Weighted clusters for the spin-1/2 Heisenberg model on an eight-coordinated cubic net, J = (1, 0.2)

Spins 1/2 sit on an infinite eight-coordinated cubic net. Its 3D cell has six sites (A1 to A6), and A2(−1,0,0) is A2 shifted by (−1,0,0) cells. Each cell's 24 bonds form two symmetry classes:
class 1, J₁ = 1: A1–A2(−1,0,0), A1–A3(−1,−1,−1), A1–A4(0,0,−1), A1–A5(0,1,0), A2–A3(0,0,−1), A2–A5(1,1,1), A2–A6(0,1,0), A3–A4(0,1,0), A3–A6(−1,0,0), A4–A5(−1,0,0), A4–A6(−1,−1,−1), A5–A6(0,0,−1) (making a connected net)
class 2, J₂ = 0.2: A1–A2, A1–A3, A1–A4, A1–A5, A2–A3, A2–A5, A2–A6, A3–A4, A3–A6, A4–A5, A4–A6, A5–A6 (making octahedra)
H = Σ J Sᵢ·Sⱼ counts each bond once, with ħ = 1. Bound the ground-state energy per site, e.

Bounds are rounded outwards (lower ones down, upper ones up), and a tiny safety margin can shift even round values. Unless stated otherwise, gaps and percentages come from the printed numbers.

Let c₁, c₂ be the means of ⟨S·S⟩ over each class. Then e = 2c₁ + 0.4 c₂. Adding angular momenta shows 4c₁ ≥ −3/2 on a four-arm star (A1, A2(−1,0,0), A4(0,0,−1), A5(0,1,0), A3(−1,−1,−1)) and 4c₁ + 4c₂ ≥ −5/2 on an eight-arm star. Multiplying by 0.4 and 0.1 and summing gives e ≥ −0.8500.

Any state bounds e from above. These repeat a unit along the given cell vectors, perhaps with commuting or disjoint gates on top, so that interval arithmetic can evaluate them on the infinite lattice.
optimized unit | repeated by | e ≤
24 unentangled spins | (1,1,2) (1,−1,0) (0,1,−1) | −0.4830
24 spins with 96 commuting gates exp(−iθSᶻSᶻ), one a bond, in local axes | (1,1,2) (1,−1,0) (0,1,−1) | −0.6093
one 16-site and one 8-site cluster | (1,1,2) (1,−1,0) (0,1,−1) | −0.5578
one 16-site and one 8-site cluster joined by six 4-site gates | (1,1,2) (1,−1,0) (0,1,−1) | −0.6026

For Anderson's cluster bound, spread one cell's total couplings, 12 for c₁ and 2.4 for c₂, over the matching terms in a cluster, to make an operator W. Averaged over its symmetry copies, ⟨W⟩ = 6e in the ground state, so e ≥ λ/6 for its lowest eigenvalue λ. The weights can be tuned, and other terms added with weights that cancel over equivalent places, since neither changes that average. These are six of 50 clusters tried with tuned weights, each the best trade-off of bound and simplicity in its size range, except IV, picked as a weaker contrast:
I, a square with two of its 20 neighbours: A1, A2, A3(0,0,−1), A4(0,0,−1), A1(1,0,0), A3(0,−1,−1)
II, a square with four of its 20 neighbours: A1, A2, A3(0,0,−1), A4(0,0,−1), A5, A6(0,0,−1), A1(1,0,0), A3(0,−1,−1)
III, A1 with four of its eight neighbours and six further sites: A1, A2, A3, A4, A5, A6, A3(0,0,−1), A4(0,1,0), A5(−1,0,0), A2(−1,−1,−1), A6(−1,0,−1)
IV, a class-2 triangle with six of its 15 neighbours and three further sites: A1, A2, A5, A3, A4, A6, A3(0,0,−1), A4(0,0,−1), A6(0,0,−1), A1(0,0,−1), A2(0,0,−1), A5(0,0,−1)
V, A1 with its eight neighbours and four further sites: A1, A2, A3, A4, A5, A2(−1,0,0), A4(0,0,−1), A5(0,1,0), A3(−1,−1,−1), A3(0,0,−1), A4(0,1,0), A5(−1,0,0), A2(−1,−1,−1)
VI, a class-2 square with ten of its 18 neighbours and two further sites: A1, A2, A6, A4, A3, A5, A1(1,0,0), A1(0,0,1), A2(−1,0,0), A2(0,−1,0), A4(0,0,−1), A6(0,1,0), A4(1,1,1), A6(−1,−1,−1), A3(0,−1,−1), A5(0,1,1)

The table has certified lower bounds on e, with the number of free weights in brackets. The gap is from a row's best bound to the best trial state's energy, relative to that energy's magnitude, 0.6093.
cluster | sites | bonds by class | equal weights | tuned weights | added pair terms | added four-site terms | gap | seconds
I | 6 | 5+2 | −1.0001 | −0.8851 (2) | −0.8851 (3) | none free | 45% | <0.1
II | 8 | 6+6 | −1.0844 | −0.8844 (5) | −0.8812 (9) | −0.8708 (27) | 43% | 0.3
III | 11 | 8+12 | −0.9688 | −0.7781 (3) | −0.7531 (5) | −0.7511 (13) | 23% | 0.5
IV | 12 | 3+24 | −1.5266 | −1.5037 (3) | none free | −1.5037 (13) | 147% | 0.5
V | 13 | 8+12 | −1.1328 | −0.7928 (3) | −0.7247 (8) | not run | 19% | 3
VI | 16 | 16+12 | −0.8364 | −0.7463 (2) | −0.7255 (5) | not run | 19% | 24
On V, tuned weights close 65% of the gap from −1.1328 and added pair terms 13%. The 11 sites of III beat the 12 of IV by 0.7526.

Number the sites of VI from 1 to 16. Each row's terms share its weight evenly.
for | terms | equal weight | mean in a ground state of that W | tuned weight
c₁ | 1–9, 1–11, 2–7, 2–12, 3–10, 3–13, 4–8, 4–14 | 6 | −0.459 | 3.57
c₁ | 7–15, 8–16, 9–16, 10–15, 11–15, 12–16, 13–16, 14–15 | 6 | −0.335 | 8.43
c₂ | 1–2, 1–4, 2–3, 3–4 | 0.8 | 0.099 | 1.72
c₂ | 1–5, 1–6, 2–5, 2–6, 3–5, 3–6, 4–5, 4–6 | 1.6 | −0.206 | 0.68
Equal weights let c₁ be −0.459 on 1–9 but −0.335 on the equivalent 7–15. Tuning gives these two terms the weights 0.45 and 1.1, and both means become −0.347 in a mixture of the tuned W's lowest states. For total Sᶻ = 0, 1, 2, 3, 4, W's lowest levels are −4.4785, −4.4785, −4.4785, −4.4765, −4.1491, and no other sector goes below the least of them. With these rounded weights, interval Cholesky factorization proves W ≥ −4.4785, so e ≥ −0.7465. The table's −0.7463 comes from a separate certificate, with the weights tuned to seven decimals.

That optimum still tells apart operators that the lattice makes equivalent. Added terms equalize the sets (a), (b) and (c) in turn.
set | added terms | mean just before its turn | weight
(a) | S·S on 1–15, 1–16, 2–15, 2–16, 3–15, 3–16, 4–15, 4–16 | 0.109 | −2.6
(a) | S·S on 7–10, 7–11, 8–9, 8–13, 9–12, 10–14, 11–14, 12–13 | 0.167 | 2.6
(b) | S·S on 7–12, 8–14, 9–11, 10–13 | 0.200 | −1.7
(b) | S·S on 7–14, 8–12, 9–13, 10–11 | 0.236 | 1.7
(c) | S·S on 1–3, 2–4 | 0.200 | −0.08
(c) | S·S on 5–6 | 0.250 | 0.08
The four earlier weights are now 1.18, 10.82, 1.5, 0.9. With this rounding, W ≥ −4.3535, so e ≥ −0.7256, a gain of 0.0209. With unrounded weights, the three steps bring 65%, 32% and 3% of the gain. The table's −0.7255 comes from a separate certificate, with the weights tuned to seven decimals.

The best lower bound is the table's entry for V with added pair terms, whose certificate isn't printed. So −0.7247 ≤ e ≤ −0.6093, which is 0.1263 to 0.2417 below the unentangled state's −0.4830. Diagonalizing 12 sites with periods (1,1,0) (1,0,1) (0,1,1) gives an uncertified −0.6365.
uncertified mean | optimum of cluster V | best trial state | difference × coefficient in e
c₁ | −0.3484 | −0.2835 | 0.1298
c₂ | −0.0697 | −0.1057 | −0.0144
The last column adds up to 0.1154, which is cluster V's gap.

Retuning cluster III, without added terms, at other values of J₂ gives these bounds, beside its uncertified means:
J₂ | e ≥ | c₁ | c₂
−0.4 | −0.9413 | −0.37 | 0.24
−0.2 | −0.8435 | −0.37 | 0.24
0 | −0.7467 | −0.37 | 0.21
0.4 | −0.8463 | −0.35 | −0.18
0.6 | −0.9199 | −0.35 | −0.19
1 | −1.0742 | −0.34 | −0.20
Used as a trial state at another J₂, the original ground state has energy e + (2c₂)(J₂ − 0.2), which can't be below that row's bound. Since e ≤ −0.6093, J₂ = 1 gives c₂ ≥ (−1.0742 + 0.6093)/1.6 ≥ −0.291.